The best order of 5 unequal ions on a ring

5 classical particles move on a circle of radius 1: 1 of kind A (charge q = 1), 3 of kind B (charge q = 6) and 1 of kind C (charge q = 9). A pair at chord distance r adds qq′/r. Find the order in the ground state, and enclose its energy E₀.

Bounds, including the cost of other orders, are rounded outwards (lower ones down, upper ones up), and the closest rival's energy down and its slack up. Percentages come from the printed bounds.

Clusters first. Each pair is best off diametrically opposite, which gives AB 3 × 3, AC 1 × 4.5, BB 3 × 18, BC 3 × 27. So E₀ ≥ 148.5. The sum of a triple's three such pair energies has the minimum (certified as below) ABB 26.110 (×3), ABC 37.140 (×3), BBB 62.354 (×1), BBC 82.851 (×3). Each pair lies in 3 triples, and dividing the total by 3 gives E₀ ≥ 166.88. The 5 clusters of 4, divided by 3, give 182.08.

In a fixed cyclic order a pair's angle θ stays between 0 and 2π, and with r = 2 sin(θ/2) its energy has a second derivative of at least (1/8)qq′. Under shifts δ with Σqδ = 0, the pairs' Taylor terms ½ × (1/8)qq′(δ − δ′)² add up to (7/4)Σqδ², as Σq = 28. So trial angles with net torques G (per radian) bound their whole order by E ≥ E_trial − Σ (1/7)G²/q. Take ABBBC at 0, 50, 129, 209, 300 degrees. For each later particle, a row gives the distance, the pair energy and the torque on that particle, each calculated from the angles.
A₁ | 0.845, 7.099, 7.612 | 1.805, 3.324, 0.793 | 1.936, 3.099, −0.401 | 1, 9, −7.794
B₂ | 1.272, 28.298, 17.164 | 1.967, 18.307, 1.696 | 1.638, 32.961, −11.54
B₃ | 1.286, 28.003, 16.686 | 1.994, 27.083, 1.066
B₄ | 1.427, 37.855, 18.6
particle | G | slack
A₁ | −0.21 | 0.0063
B₂ | 0.292 | 0.0020
B₃ | 0.205 | 0.0010
B₄ | −0.619 | 0.0091
C₅ | 0.332 | 0.0017
The rows' pair energies sum to 22.522 + 79.566 + 55.086 + 37.855. The minimum for ABBBC is therefore in [195.008, 195.029].

trial for ABBBC | lower | upper | gap/E₀
equal spacing | 182 | 202 | 10%
equilibrium rounded to 5° | 194.971 | 195.047 | 0.039%
equilibrium rounded to 1° | 195.008 | 195.029 | 0.011%
equilibrium rounded to 0.1° | 195.024318 | 195.024381 | 3.2×10⁻⁵%
Measured from the final upper bound, the cluster bounds leave 24%, 14% and 6.6%.

The closest rival, ABBCB, taken at 0, 49, 128, 220, 311, has the torques 0.058, 0.073, 0.091, −0.282, 0.061, so it can't go below its energy less its slack, 195.222 − 0.003 = 195.219. Certifying all 2 orders (up to rotation and reflection) at their equilibria, in interval arithmetic, took under 0.01 s.
rank | order | spacings, each to the nearest degree | E, at least
1 | ABBBC | 50, 79, 79, 92, 60 | 195.024367
2 | ABBCB | 49, 79, 92, 91, 49 | 195.222
The first equilibrium's energy is at most 195.024368. So 195.024367 ≤ E₀ ≤ 195.024368, and the ground state is ABBBC. Any inequivalent order costs at least 0.19 more, about 0.097% of E₀.